Which occupied and virtual blocks of T1 and T2 matter: 10 electrons in 7 orbitals of nitryl chloride

Nitryl chloride (ClNO₂, SMILES Cl[N+](=O)[O-], with its heavy atoms numbered from the left). It lies in the yz plane. Bond lengths in Å: Cl–N 1.89; N–O3, N–O4 1.16. We keep 10 electrons in 7 localized RHF/cc-pVDZ orbitals, and freeze the other 30. Filled in the mean field: 1 = s(Cl), 2 = σ(Cl–N), 3 = πx(N–O4), 4 = px(Cl), 5 = py(Cl). Empty: 6 = σ*(Cl–N), 7 = πx*(O3–N–O4).

H = Σ h_pq E_pq + ½ Σ (pq|rs)(E_pq E_rs − δ_qr E_ps), where E_pq = a_p†a_q + b_p†b_q, and a and b annihilate up and down electrons. Our bounds are for this finite model, defined by these rounded integrals, with h_pq = h_qp, (pq|rs) = (qp|rs) = (rs|pq) and all others zero. Repulsion integrals under 4 were replaced by their mean field. All energies are in millihartree.
h11 = −4706, h22 = −4479, h33 = −3268, h44 = −4100, h55 = −4109, h66 = −3702, h77 = −2938, h12 = −264, h15 = −22, h16 = −175, h25 = −16, h26 = −209, h34 = −39, h37 = 173, h47 = −87
(11|11) = 600, (11|22) = 399, (11|33) = 203, (11|44) = 526, (11|55) = 531, (11|66) = 387, (11|77) = 221, (22|22) = 622, (22|33) = 355, (22|44) = 399, (22|55) = 397, (22|66) = 524, (22|77) = 421, (33|33) = 636, (33|44) = 216, (33|55) = 214, (33|66) = 364, (33|77) = 499, (44|44) = 525, (44|55) = 471, (44|66) = 370, (44|77) = 235, (55|55) = 534, (55|66) = 371, (55|77) = 232, (66|66) = 491, (66|77) = 422, (77|77) = 554
(12|12) = 37, (14|14) = 111, (15|15) = 113, (16|16) = 51, (23|23) = 9, (24|24) = 20, (25|25) = 17, (26|26) = 151, (27|27) = 21, (36|36) = 7, (37|37) = 137, (45|45) = 29, (46|46) = 16, (47|47) = 7, (56|56) = 17, (67|67) = 18
(11|12) = −12, (11|16) = −23, (11|26) = 107, (11|37) = −21, (11|47) = 34, (22|12) = 49, (22|16) = 62, (22|26) = −78, (22|34) = 11, (22|37) = −78, (22|47) = −7, (33|12) = 13, (33|15) = 11, (33|16) = 29, (33|25) = 8, (33|26) = −96, (33|34) = −8, (33|37) = 97, (33|47) = −28, (44|12) = 15, (44|16) = 13, (44|26) = 82, (44|37) = −23, (44|47) = 31, (55|12) = 14, (55|16) = 12, (55|26) = 85, (55|37) = −20, (55|47) = 26, (66|12) = 21, (66|16) = 36, (66|26) = −73, (66|34) = 6, (66|37) = −61, (66|47) = −5, (77|12) = 14, (77|16) = 36, (77|26) = −134, (77|34) = 5, (77|37) = −44, (77|47) = −31
(12|16) = 42, (12|26) = 7, (14|17) = 14, (14|23) = 5, (14|24) = 15, (14|27) = −6, (14|46) = 14, (15|25) = 13, (15|37) = 6, (15|56) = 15, (16|26) = −14, (16|37) = −9, (16|47) = −4, (23|24) = 5, (23|27) = −13, (23|36) = −6, (23|67) = 10, (24|27) = −7, (24|46) = 16, (24|67) = 6, (25|37) = 4, (25|56) = 16, (26|34) = −6, (26|37) = 42, (26|47) = 23, (27|36) = 9, (27|67) = −17, (34|37) = −13, (36|67) = −8

We want the energy E of the lowest singlet to within 0.3, using only some blocks of the three-index conditions. A block takes each factor from one class of the mean field's orbitals: occupied (o), {1,2,3,4,5}; virtual (v), {6,7}. The variational 2-RDM (two-electron reduced density matrix) lower bound, or bootstrap, is a semidefinite program. Its unknowns are the one- and two-body moments (expectation values), and it minimizes ⟨H⟩ under conditions that the true state meets. The moments that it finds, the minimizer, need not be those of any state. They can be taken real, and averaged over spin rotations and the changes of orbitals' signs that leave H unchanged. We start with the sum rules ⟨N⟩ = 10, ⟨E_pq N⟩ = 10⟨E_pq⟩ and ⟨S²⟩ = 0, and with ⟨O†O⟩ ≥ 0 for every O that removes two electrons (the P condition), adds two (Q) or moves one (G). At each step we try further conditions, shortlist them, and from that list keep the cheapest that meets the target, or else the cheapest that gains at least two thirds as much as the best. A new block can be a matrix of its own, or share one with other blocks, which adds the entries between them. If it joins the last matrix that we kept, we count only the rise in cost.

For orbital 1, say, α1 = a1†a1, β1 = b1†b1, α1′ = 1 − α1, n1 = E11, m1 = 2 − n1, S1 is its spin, and z1 and d1 project on zero and double occupation. A configuration lists the number of electrons in each orbital. The upper bound comes from a truncated configuration-interaction (CI) trial state, here multireference CISD (up to two electrons moved from 2222200 or 2202202), at −24281.917. Its main configurations, with their weights rounded down, are 2222200 95.6%, 2202202 1.7%, 2022220 1.5%, 2112211 0.28%, 2212201 0.19%, 1122220 0.14%. We build several such states with the help of full CI, which is affordable here, and pick one with a small error. Full CI also guides the search, by showing how much is left to gain. Numbers are computed in floating point unless they are called proved. Proved bounds are rounded outwards. Unproved energies and gains can be off by 1 in their last digit, as we round them so that they add up. Working uses the printed numbers, an expectation value given without working uses the unrounded moments, and a 0 may be a small number rounded.

Step 1. P, Q and G give −24283.973, which leaves a gap of 2.056. We show a few of the moments, rounded, in units of 10⁻⁴. We mostly pick ones that differ a lot from the trial state's, or that a test below depends on.
moment | meaning | trial state | minimizer
z3 | πx(N–O4) empty | 184 | 198
m2m3 | holes in σ(Cl–N) times holes in πx(N–O4) | 45 | 132
m2n6 | holes in σ(Cl–N) times electrons in σ*(Cl–N) | 715 | 781
m2n7 | holes in σ(Cl–N) times electrons in πx*(O3–N–O4) | 65 | 154
n6n7 | electrons in σ*(Cl–N) times electrons in πx*(O3–N–O4) | 63 | 162
E62² | a pair from σ(Cl–N) to σ*(Cl–N) | −2499 | −2593
E23E76 | electrons from πx(N–O4) to σ(Cl–N) and from σ*(Cl–N) to πx*(O3–N–O4) | −243 | −341
Against the trial state, the minimizer changes the terms of H that move no electrons by +3.45. Among the others, it saves most on moving a pair from σ(Cl–N) to σ*(Cl–N) (−1.41), then a pair from πx(N–O4) to πx*(O3–N–O4) (−1.24), then two electrons from σ(Cl–N) and πx(N–O4) to σ*(Cl–N) and πx*(O3–N–O4) (−0.95).
With K = n6 + n7 electrons excited, ⟨K(K − 1)⟩/⟨K⟩ would be 1 for double excitations alone. It is 1.01 in the trial state and 1.23 in the minimizer, whose excitations come in larger bunches.

To find the numbered tests, we scan thousands of simple three-index inequalities at the minimizer, and pick a few that it breaks, favouring short ones with a large estimated gain.

Erdahl's T1 condition is ⟨O†O + OO†⟩ ≥ 0 for any sum O of products of three annihilators. The three-body terms cancel.
(1) This tests the amplitude for moving two electrons from πx(N–O4) and σ*(Cl–N) to σ(Cl–N) and πx*(O3–N–O4) with the T1 operators u = a2a6b7, v = a3a7b7 and w = a3a6b6, writing (u,v) for ⟨u†v + vu†⟩.
(u,u) = ⟨α2α6β7 + α2′α6′β7′⟩ = ⟨½ m2 − ¼ m2n6 − ¼ m2n7 + ¼ n6n7 + ⅓ S2·S6 − ⅓ S2·S7 − ⅓ S6·S7⟩ = ½(407) − ¼(781) − ¼(154) + ¼(162) + ⅓(−25) − ⅓(15) − ⅓(−15) ≈ 1.9
(v,v) = ⟨α3α7β7 + α3′α7′β7′⟩ = ⟨½ m3 + d7 − ½ m3n7⟩ = ½(450) + 205 − ½(858) = 1
(w,w) = ⟨α3α6β6 + α3′α6′β6′⟩ = ⟨½ m3 + d6 − ½ m3n6⟩ = ½(450) + 202 − ½(130) = 362
(u,v) = ⟨a3†a7†a6a2⟩ = ⟨⅙ E32E76 − ⅙ E72E36⟩ = ⅙(−21) − ⅙(−21) = 0
(u,w) = ⟨a2†b7†b6a3⟩ = ⟨⅓ E23E76 + ⅙ E73E26⟩ = ⅓(−341) + ⅙(263) ≈ −70
(v,w) = ⟨a7†b7†b6a6⟩ = ⟨½ E76²⟩ = ½(62) = 31
For O = 4u − 2v + w, (O,O) = 16(1.9) + 4(1) + 362 − 16(0) + 8(−70) − 4(31) ≈ −288, which is impossible. The trial state gives 102.

T2 is like T1, but for products of a creator followed by two annihilators.
(2) This tests the amplitude for moving two electrons from πx(N–O4) and σ*(Cl–N) to σ(Cl–N) and πx*(O3–N–O4) with the T2 operators u = b3†a3a7, v = b3†a2a6 and w = b2†a3a6.
(u,u) = ⟨α3β3′α7 + α3′β3α7′⟩ = ⟨½ m3 − z3 + ⅔ S3·S7⟩ = ½(450) − 198 + ⅔(−31) ≈ 6.3
(v,v) = ⟨α2β3′α6 + α2′β3α6′⟩ = ⟨½ m2 − ¼ m2m3 − ¼ m2n6 + ¼ m3n6 + ⅓ S2·S3 + ⅓ S2·S6 + ⅓ S3·S6⟩ = ½(407) − ¼(132) − ¼(781) + ¼(130) + ⅓(−14) + ⅓(−25) + ⅓(7) ≈ −2.9, which is already impossible
(w,w) = ⟨β2′α3α6 + β2α3′α6′⟩ = ⟨½ m3 − ¼ m2m3 + ¼ m2n6 − ¼ m3n6 + ⅓ S2·S3 + ⅓ S2·S6 + ⅓ S3·S6⟩ = ½(450) − ¼(132) + ¼(781) − ¼(130) + ⅓(−14) + ⅓(−25) + ⅓(7) ≈ 344
(u,v) = ⟨a3†a7†a6a2⟩ = ⟨⅙ E32E76 − ⅙ E72E36⟩ = ⅙(−21) − ⅙(−21) = 0
(u,w) = ⟨−a7†b2†b3a6⟩ = ⟨−⅓ E23E76 − ⅙ E73E26⟩ = −⅓(−341) − ⅙(263) ≈ 70
(v,w) = ⟨−a3†b3†b2a2⟩ = ⟨−½ E32²⟩ = −½(59) = −29.5
For O = 5u − 3v − w, (O,O) = 25(6.3) + 9(−2.9) + 344 − 30(0) − 10(70) + 6(−29.5) ≈ −402, which is impossible. The trial state gives 51.

A condition's cost is its number of Lagrange multipliers: one for an equation or inequality, and r(r + 1)/2 for each spin block with r rows, which makes 3724 for P, Q and G. Its least eigenvalue is that of its matrix at the current minimizer, in the moments' units, with a row for each distinct product of operators. Its gain is the rise in the bound when we add it and solve again.
condition | cost | least eigenvalue | gain
T1 on ooo | 875 | 9577 | 0.000
T1 on oov | 1485 | −22 | 0.784
T1 on ovv | 225 | −23 | 0.709
T1 on vvv | 3 | 9587 | 0.000
T2 on o†oo | 9150 | −0.01 | 0.000
T2 on o†ov | 6325 | −29 | 1.024
T2 on o†vv | 225 | 9561 | 0.000
T2 on v†oo | 1485 | 9554 | 0.000
T2 on v†ov | 1030 | −15 | 0.632
T2 on v†vv | 39 | 14 | 0.000
We keep T1 on ovv, and the gap falls to 1.347.

Step 2.
moment | meaning | trial state | minimizer
m2n7 | holes in σ(Cl–N) times electrons in πx*(O3–N–O4) | 65 | 135
m3n6 | holes in πx(N–O4) times electrons in σ*(Cl–N) | 49 | 156
n6n7 | electrons in σ*(Cl–N) times electrons in πx*(O3–N–O4) | 63 | 186
E23E76 | electrons from πx(N–O4) to σ(Cl–N) and from σ*(Cl–N) to πx*(O3–N–O4) | −243 | −316
E72E63 | electrons from σ(Cl–N) to πx*(O3–N–O4) and from πx(N–O4) to σ*(Cl–N) | −12 | −213
⟨K(K − 1)⟩/⟨K⟩ is 1.27, against 1.01 in the trial state.

(3) This tests the amplitude for moving two electrons from πx(N–O4) and σ*(Cl–N) to σ(Cl–N) and πx*(O3–N–O4) with the T2 operators u = b2†a2a6, v = b1†a1a6 and w = b3†a2a7.
(u,u) = ⟨α2β2′α6 + α2′β2α6′⟩ = ⟨½ m2 − z2 + ⅔ S2·S6⟩ = ½(392) − 169 + ⅔(−27) = 9
(v,v) = ⟨α1β1′α6 + α1′β1α6′⟩ = ⟨½ m1 − z1 + ⅔ S1·S6⟩ = ½(33) − 7 + ⅔(−3) = 7.5
(w,w) = ⟨α2β3′α7 + α2′β3α7′⟩ = ⟨½ m2 − ¼ m2m3 − ¼ m2n7 + ¼ m3n7 + ⅓ S2·S3 + ⅓ S2·S7 + ⅓ S3·S7⟩ = ½(392) − ¼(112) − ¼(135) + ¼(847) + ⅓(−12) + ⅓(12) + ⅓(−31) ≈ 336
(u,v) = ⟨−a1†b2†b1a2⟩ = ⟨⅔ S1·S2⟩ = ⅔(−11) ≈ −7.3
(u,w) = ⟨−a7†b2†b3a6⟩ = ⟨−⅓ E23E76 − ⅙ E73E26⟩ = −⅓(−316) − ⅙(261) ≈ 62
(v,w) = 0
For O = 6u + 4v − w, (O,O) = 36(9) + 16(7.5) + 336 + 48(−7.3) − 12(62) − 8(0) ≈ −314, which is impossible. The trial state gives 63.

(4) This tests the amplitude for moving two electrons from πx(N–O4) and σ*(Cl–N) to σ(Cl–N) and πx*(O3–N–O4) with the T1 operators u = b2a3a7, v = a3b3a6 and w = a3a4b6.
(u,u) = ⟨β2α3α7 + β2′α3′α7′⟩ = ⟨½ n7 + ¼ m2m3 − ¼ m2n7 − ¼ m3n7 − ⅓ S2·S3 − ⅓ S2·S7 + ⅓ S3·S7⟩ = 8
(v,v) = ⟨α3β3α6 + α3′β3′α6′⟩ = ⟨½ n6 + z3 − ½ m3n6⟩ = 339
(w,w) = ⟨α3α4β6 + α3′α4′β6′⟩ = ⟨½ n6 + ¼ m3m4 − ¼ m3n6 − ¼ m4n6 + ⅓ S3·S4 − ⅓ S3·S6 − ⅓ S4·S6⟩ = 172
(u,v) = ⟨−a7†b2†b3a6⟩ = ⟨−⅓ E23E76 − ⅙ E73E26⟩ = 62
(u,w) = ⟨a7†b2†b6a4⟩ = ⟨⅙ E24E76 + ⅓ E74E26⟩ = 26
(v,w) = ⟨−a4†b6†b3a6⟩ = ⟨−⅙ E43n6 − ⅓ E63E46⟩ = 6
For O = 6u − v − w, (O,O) = 36(8) + 339 + 172 − 12(62) − 12(26) + 2(6) = −245, which is impossible. The trial state gives 163.

From here on we list a block on its own only if its least eigenvalue is negative, and among the six lowest for single blocks. We try only a few shared matrices: up to five that add a block to the last matrix that we kept and, from step 3, up to two that pair new blocks of the other type, T1 or T2. Where there are more to choose from, we compare their least eigenvalues, and favour low ones. We solve with 12 conditions, and list 7.
condition | cost | least eigenvalue | gain
T1 on oov | 1485 | −16 | 0.214
T2 on o†oo | 9150 | −0.65 | 0.004
T2 on o†ov | 6325 | −16 | 0.330
T2 on v†ov | 1030 | −6.3 | 0.097
T1 on ovv and ooo in one matrix | 1725 | −12 | 0.399
T1 on ovv and oov in one matrix | 2585 | −22 | 0.383
T1 on ovv and vvv in one matrix | 43 | −1.9 | 0.006
We keep T1 on ovv and ooo in one matrix, and the gap falls to 0.948.

Step 3. The unit is now 10⁻⁵.
moment | meaning | trial state | minimizer
m3n6 | holes in πx(N–O4) times electrons in σ*(Cl–N) | 491 | 1065
m3n7 | holes in πx(N–O4) times electrons in πx*(O3–N–O4) | 7895 | 8296
m4n7 | holes in px(Cl) times electrons in πx*(O3–N–O4) | 190 | 375
n6n7 | electrons in σ*(Cl–N) times electrons in πx*(O3–N–O4) | 626 | 1260
E72E63 | electrons from σ(Cl–N) to πx*(O3–N–O4) and from πx(N–O4) to σ*(Cl–N) | −124 | −1316

(5) This tests the amplitude for moving an electron from πx(N–O4) to px(Cl) with the T1 operators u = a3b3a7, v = a3a4b7 and w = a4b4a7.
(u,u) = ⟨α3β3α7 + α3′β3′α7′⟩ = ⟨½ n7 + z3 − ½ m3n7⟩ = 63
(v,v) = ⟨α3α4β7 + α3′α4′β7′⟩ = ⟨½ n7 + ¼ m3m4 − ¼ m3n7 − ¼ m4n7 + ⅓ S3·S4 − ⅓ S3·S7 − ⅓ S4·S7⟩ = 306
(w,w) = ⟨α4β4α7 + α4′β4′α7′⟩ = ⟨½ n7 + z4 − ½ m4n7⟩ = 2160
(u,v) = ⟨−a4†b7†b3a7⟩ = ⟨−⅙ E43n7 − ⅓ E73E47⟩ = −138
(u,w) = ⟨a4†b4†b3a3⟩ = ⟨½ E43²⟩ = 105
(v,w) = ⟨a7†b4†b7a3⟩ = ⟨⅙ E43n7 + ⅓ E73E47⟩ = 138
For O = 12u + 6v − w, (O,O) = 144(63) + 36(306) + 2160 + 144(−138) − 24(105) − 12(138) = −1800, which is impossible. The trial state gives 7359.

We solve with 12 conditions, and list 8.
condition | cost | least eigenvalue | gain
T1 on oov | 1485 | −44 | 0.028
T2 on o†oo | 9150 | −5.2 | 0.002
T2 on o†ov | 6325 | −53 | 0.093
T2 on v†ov | 1030 | −14 | 0.007
T1 on ovv, ooo and oov in one matrix | 4785 | −110 | 0.285
T1 on ovv, ooo and vvv in one matrix | 123 | −33 | 0.031
T2 on o†oo and o†ov in one matrix | 30475 | −131 | 0.180
T2 on o†ov and v†ov in one matrix | 12355 | −95 | 0.200
The last addition has cut the gain of T1 on oov from 0.214 to 0.028. We keep T1 on ovv, ooo and oov in one matrix, and the gap falls to 0.663.

Step 4.
moment | meaning | trial state | minimizer
m4 | holes in px(Cl) | 212 | 308
n6 | electrons in σ*(Cl–N) | 4185 | 4388
z5 | py(Cl) empty | 22 | 28
S3·S5 | spin correlation of πx(N–O4) and py(Cl) | 0 | −10
E62 | an electron from σ(Cl–N) to σ*(Cl–N) | 1107 | 1024
Against the trial state, the minimizer changes the terms of H that move no electrons by +1.87. Among the others, it saves most on moving an electron from σ(Cl–N) to σ*(Cl–N) (−0.41), then a pair from σ(Cl–N) to σ*(Cl–N) (−0.37), then two electrons from σ(Cl–N) and px(Cl) to σ*(Cl–N) and πx*(O3–N–O4) (−0.37).

(6) This tests a diagonal element of T2 on πx(N–O4) and py(Cl), with u = b5†a3a5.
(u,u) = ⟨α3α5β5′ + α3′α5′β5⟩ = ⟨½ m5 − z5 + ⅔ S3·S5⟩ = ½(63) − 28 + ⅔(−10) ≈ −3.2, which is impossible. The trial state gives 0.

We solve with 10 conditions, and list 5.
condition | cost | least eigenvalue | gain
T2 on o†oo | 9150 | −3.9 | 0.001
T2 on o†ov | 6325 | −13 | 0.018
T1 on ovv, ooo, oov and vvv in one matrix | 223 | −15 | 0.033
T2 on o†ov and v†ov in one matrix | 12355 | −24 | 0.033
T2 on o†ov and v†vv in one matrix | 7264 | −19 | 0.030
We keep T1 on ovv, ooo, oov and vvv in one matrix, and the gap falls to 0.630.

Step 5.
moment | meaning | trial state | minimizer
m4 | holes in px(Cl) | 212 | 299
n6 | electrons in σ*(Cl–N) | 4185 | 4383
z5 | py(Cl) empty | 22 | 27
S5·S7 | spin correlation of py(Cl) and πx*(O3–N–O4) | 0 | 8
E62² | a pair from σ(Cl–N) to σ*(Cl–N) | −24992 | −25283

T2′ extends T2 by letting each of its two squares add its own single annihilators, on any of the same orbitals, to O.
(7) This tests the spins and occupations of py(Cl) and πx*(O3–N–O4) with the T2′ operators u = a5E57 and v = m5a7.
(u,u) = ⟨m5 − z5 − 2 S5·S7⟩ = 60 − 27 − 2(8) = 17
(v,v) = ⟨m5 + 2 z5⟩ = 60 + 2(27) = 114
(u,v) = ⟨½ m5 + z5⟩ = ½(60) + 27 = 57
For O = 2u − v, (O,O) = 4(17) + 114 − 4(57) = −46, which is impossible. The trial state gives 0.1.

We solve with 8 conditions, and list 5.
condition | cost | least eigenvalue | gain
T2 on o†oo | 9150 | −5.8 | 0.003
T2 on o†ov | 6325 | −15 | 0.020
T2 on v†ov | 1030 | −0.74 | 0.000
T2 on o†ov and v†ov in one matrix | 12355 | −28 | 0.030
T2 on o†ov and v†vv in one matrix | 7264 | −20 | 0.033
We keep T2 on o†ov and v†vv in one matrix, and the gap falls to 0.597.

Step 6. The unit is now 10⁻⁴.
moment | meaning | trial state | minimizer
m4 | holes in px(Cl) | 21 | 28
n6 | electrons in σ*(Cl–N) | 418 | 437
n7 | electrons in πx*(O3–N–O4) | 441 | 454
E62 | an electron from σ(Cl–N) to σ*(Cl–N) | 111 | 104
E62² | a pair from σ(Cl–N) to σ*(Cl–N) | −2499 | −2528

We solve with 8 conditions, and list 5.
condition | cost | least eigenvalue | gain
T2 on o†oo | 9150 | −0.10 | 0.000
T2 on o†ov, v†vv and o†oo in one matrix | 25250 | −0.57 | 0.016
T2 on o†ov, v†vv and o†vv in one matrix | 2645 | −0.14 | 0.004
T2 on o†ov, v†vv and v†oo in one matrix | 7925 | −1.2 | 0.027
T2 on o†ov, v†vv and v†ov in one matrix | 6390 | −1.0 | 0.007
We keep T2 on o†ov, v†vv and v†oo in one matrix, and the gap falls to 0.570.

Step 7.
moment | meaning | trial state | minimizer
m2 | holes in σ(Cl–N) | 382 | 394
n6 | electrons in σ*(Cl–N) | 418 | 433
n7 | electrons in πx*(O3–N–O4) | 441 | 455
E62 | an electron from σ(Cl–N) to σ*(Cl–N) | 111 | 108
E62² | a pair from σ(Cl–N) to σ*(Cl–N) | −2499 | −2525
Against the trial state, the minimizer changes the terms of H that move no electrons by +1.73. Among the others, it saves most on moving an electron from σ(Cl–N) to σ*(Cl–N) (−0.40), then a pair from σ(Cl–N) to σ*(Cl–N) (−0.39), then two electrons from σ(Cl–N) and px(Cl) to σ*(Cl–N) and πx*(O3–N–O4) (−0.33).

We solve with 6 conditions, and list 3.
condition | cost | least eigenvalue | gain
T2 on o†ov, v†vv, v†oo and o†oo in one matrix | 32500 | −2.5 | 0.184
T2 on o†ov, v†vv, v†oo and o†vv in one matrix | 3745 | −0.35 | 0.015
T2 on o†ov, v†vv, v†oo and v†ov in one matrix | 8790 | −2.5 | 0.119
We keep T2 on o†ov, v†vv, v†oo and o†oo in one matrix, and the gap falls to 0.386.

We stop here, at our limit of seven steps.

These seven additions cost 54647, and fall short of the target. Leaving out each matrix in turn would lose 0.127 and 0.244. For comparison, P, Q and G would leave 0.630 with all of T1 at a cost of 6958, or 0.242 with all of T2′ at a cost of 74781.

For the conditions that we kept, the Lagrange multipliers write H as a constant plus terms with nonnegative expectation values (a sum-of-squares certificate, too long to print). Rounding them and the trial state, checking in exact arithmetic and rounding the result outwards proves −24282.303 ≤ E ≤ −24281.917.
Evaluating the certificate in the trial state shows where the remaining gap is, rounded so as to add up: 0.038 in Q, 0.145 in G, 0.028 in T1 on ovv, ooo, oov and vvv in one matrix and 0.175 in T2 on o†ov, v†vv, v†oo and o†oo in one matrix. The other condition has under 0.001. Full CI gives −24282.131, so 0.214 of the gap is the trial state's own error.